The 6dδ level of NeH¹⁰⁺ at R = 4 bohr

An electron in ℝ³ has H = −½Δ − 10/r_A − 1/r_B in atomic units, with A and B fixed 4 apart. In ξ = (r_A+r_B)/4 and η = (r_B−r_A)/4, 6dδ has axial angular momentum m = 2, 3 nodes in ξ and no node in η. We enclose the 6dδ eigenvalue E.

Bounds are rounded outwards (lower ones down, upper ones up). Gaps and percentages come from the printed numbers, unless stated otherwise.

At R = 0 the level is the 6d state of charge 11, at −121/72. At large R, 6dδ becomes A's n = 6 parabolic state with n₁ = 3, n₂ = 0, at −25/18.

With E = −(1/8)p², 2r_Ar_B(H−E) splits into
X = −∂(ξ²−1)∂ + 4/(ξ²−1) + p²(ξ²−1) − 44ξ on ξ > 1 and Y = −∂(1−η²)∂ + 4/(1−η²) + p²(1−η²) − 36η on |η| < 1.
Let α be X's fourth eigenvalue, and β Y's lowest. Both grow with p, and they cancel at the p of 6dδ. So any p and λ with α ≥ λ ≥ −β prove E ≥ −(1/8)p², and the reverse inequalities prove the reverse.

For a lower bound take p = 3.52 and λ = 4.5, and put ν = 44/2p = 25/4 and x = 7.04(ξ−1). Expand in Laguerre functions, f = x e^(−x/2) Σ cₖLₖ⁽²⁾(x), whose squared norms go as the binomials C(k+2,2). X is the diagonal 14.08(k+3/2) − ν(ν−1) − 44, plus D†D with D = x d/dx + x/2 − 21/4, minus 14.08/(x+14.08). D†D is a sum of squares that link neighbouring k. The last term is −1 plus more squares, since f²x/(x+14.08) is the minimum of (f−d)² + xd²/14.08 over a second series d with coefficients dₖ. Dropping the squares that reach k ≥ 5 can only lower X − 4.5. It leaves a diagonal tail ≥ 9.20 and this form, exact in the proof and rounded here:
−61.19c₀² − 141.3c₁² − 198.2c₂² − 189.5c₃² − 73.09c₄² + (4.25c₀ + 3c₁)² + 3(3.25c₁ + 4c₂)² + 6(2.25c₂ + 5c₃)² + 10(1.25c₃ + 6c₄)² + (c₀ − d₀)² + 3(c₁ − d₁)² + 6(c₂ − d₂)² + 10(c₃ − d₃)² + 15(c₄ − d₄)² + 0.2131(d₀ − d₁)² + 0.8523(d₁ − d₂)² + 2.131(d₂ − d₃)² + 4.261(d₃ − d₄)².
Gaussian elimination, here and below on the exact form, gives the pivots 1.21 (d₀), −43.0 (c₀), 4.03 (d₁), −96.2 (c₁), 8.81 (d₂), −102 (c₂), 15.9 (d₃), 23.0 (c₃), 17.7 (d₄), 55.3 (c₄). Each negative one counts an eigenvalue under λ, and with 3 negative pivots, α ≥ 4.5.

On series Σ (2l+1)uₗPₗ⁽²⁾(η) of associated Legendre functions, Y + 4.5 has the form Σ C(l+2,4)[(2l+1)(l²+l−31.5)uₗ² + 36(l+3)(uₗ−uₗ₊₁)² + 12.3904(l+3)(l+4)(uₗ−uₗ₊₂)²/(2l+3)]. Dropping the squares that reach l ≥ 8 leaves a tail ≥ 40.5 and this symmetric 6×6 band matrix:
l | diagonal | to l+1 | to l+2 | pivot
2 | 105.6 | −180 | −53.10 | 106
3 | 866.6 | −1080 | −289.1 | 560
4 | 4307 | −3780 | −946.2 | 1833
5 | 15973 | −10080 | −2402 | 5334
6 | 43261 | −22680 | – | 14207
7 | 71387 | – | – | 14178
With no negative pivot, β ≥ −4.5 and E ≥ −(1/8)(3.52)² ≥ −1.549.

For an upper bound keep every square, but set the coefficients with k ≥ 5 or l ≥ 8 to zero, which can only raise α and β. At p = 3.49, λ = 4 and ν = 2200/349, X − 4 gives
−61.49c₀² − 142.6c₁² − 201.4c₂² − 196.1c₃² − 84.80c₄² + (4.304c₀ + 3c₁)² + 3(3.304c₁ + 4c₂)² + 6(2.304c₂ + 5c₃)² + 10(1.304c₃ + 6c₄)² + 15(0.3037c₄)² + (c₀ − d₀)² + 3(c₁ − d₁)² + 6(c₂ − d₂)² + 10(c₃ − d₃)² + 15(c₄ − d₄)² + 0.2149(d₀ − d₁)² + 0.8596(d₁ − d₂)² + 2.149(d₂ − d₃)² + 4.298(d₃ − d₄)² + 7.521d₄²,
with pivots 1.21 (d₀), −42.8 (c₀), 4.04 (d₁), −96.3 (c₁), 8.83 (d₂), −104 (c₂), 15.9 (d₃), 19.3 (c₃), 25.2 (d₄), −25.7 (c₄), so α < 4. Y + 4 gives Σ C(l+2,4)[(2l+1)(l²+l−32)uₗ² + 36(l+3)(uₗ−uₗ₊₁)² + 12.1801(l+3)(l+4)(uₗ−uₗ₊₂)²/(2l+3)], which is about −138479 at (u₂, u₃, u₄, u₅, u₆, u₇) = (200, 104, 44, 16, 5, 1). So β < −4 and E < −1.522.

Keeping N Laguerre and L Legendre terms, and tuning p, gives these bounds on E. The spreads are the distances between the two bounds on α, and on β, at the true p.
N | L | α spread | β spread | lower | upper | gap/(−E) | time
0 | 0 | – | – | −3.13 | none | – | 7 ms
5 | 2 | 0.008 | 29 | −2.22 | −1.33 | 58% | 10 ms
5 | 4 | 0.008 | 8 | −1.75 | −1.50 | 16% | 10 ms
5 | 6 | 0.008 | 0.3 | −1.5377 | −1.5295 | 0.54% | 10 ms
5 | 8 | 0.008 | 0.003 | −1.53038 | −1.53012 | 0.017% | 10 ms
6 | 10 | 7×10⁻⁵ | 9×10⁻⁶ | −1.5302541 | −1.5302521 | 0.00013% | 10 ms
8 | 12 | 8×10⁻⁸ | 1×10⁻⁸ | −1.5302530824 | −1.5302530800 | 1.6×10⁻⁷% | 10 ms
The first row, with no squares, solves 18p + 22/p − 484/p² = 75. With long cuts but one whole group of squares omitted, the bound is −2.00 without D†D (31% too low), −1.94 without 36(1−η) (27% too low), −1.72 without p²(1−η²) (12% too low) and −1.5378 without the differences of the dₖ (0.49% too low).

Uncertified, the eigenfunctions of X and Y for 6dδ have ⟨ξ⟩ = 2.130, ⟨ξ²⟩ = 5.515, ⟨η⟩ = 0.705 and ⟨η²⟩ = 0.524. So ⟨1/r_A⟩ = (1/2)(2.130 + 0.705)/(5.515 − 0.524) = 0.284, ⟨1/r_B⟩ = (1/2)(2.130 − 0.705)/(5.515 − 0.524) = 0.143. Their unrounded values give ⟨−½Δ⟩ = 1.45 and, by the virial theorem, dE/dR = 0.019.

Stretching NeH¹⁰⁺ in 6dδ, cuts that reach a gap of 0.01% before rounding give:
R | p | N | L | E
2 | 1.8 | 6 | 6 | [−1.5842, −1.5840]
4 | 3.5 | 6 | 8 | [−1.5304, −1.5302]
6 | 5.2 | 5 | 10 | [−1.4999, −1.4996]
10 | 8.6 | 5 | 12 | [−1.4663, −1.4660]
15 | 13 | 5 | 15 | [−1.4449, −1.4447]
30 | 25 | 5 | 20 | [−1.4195, −1.4193]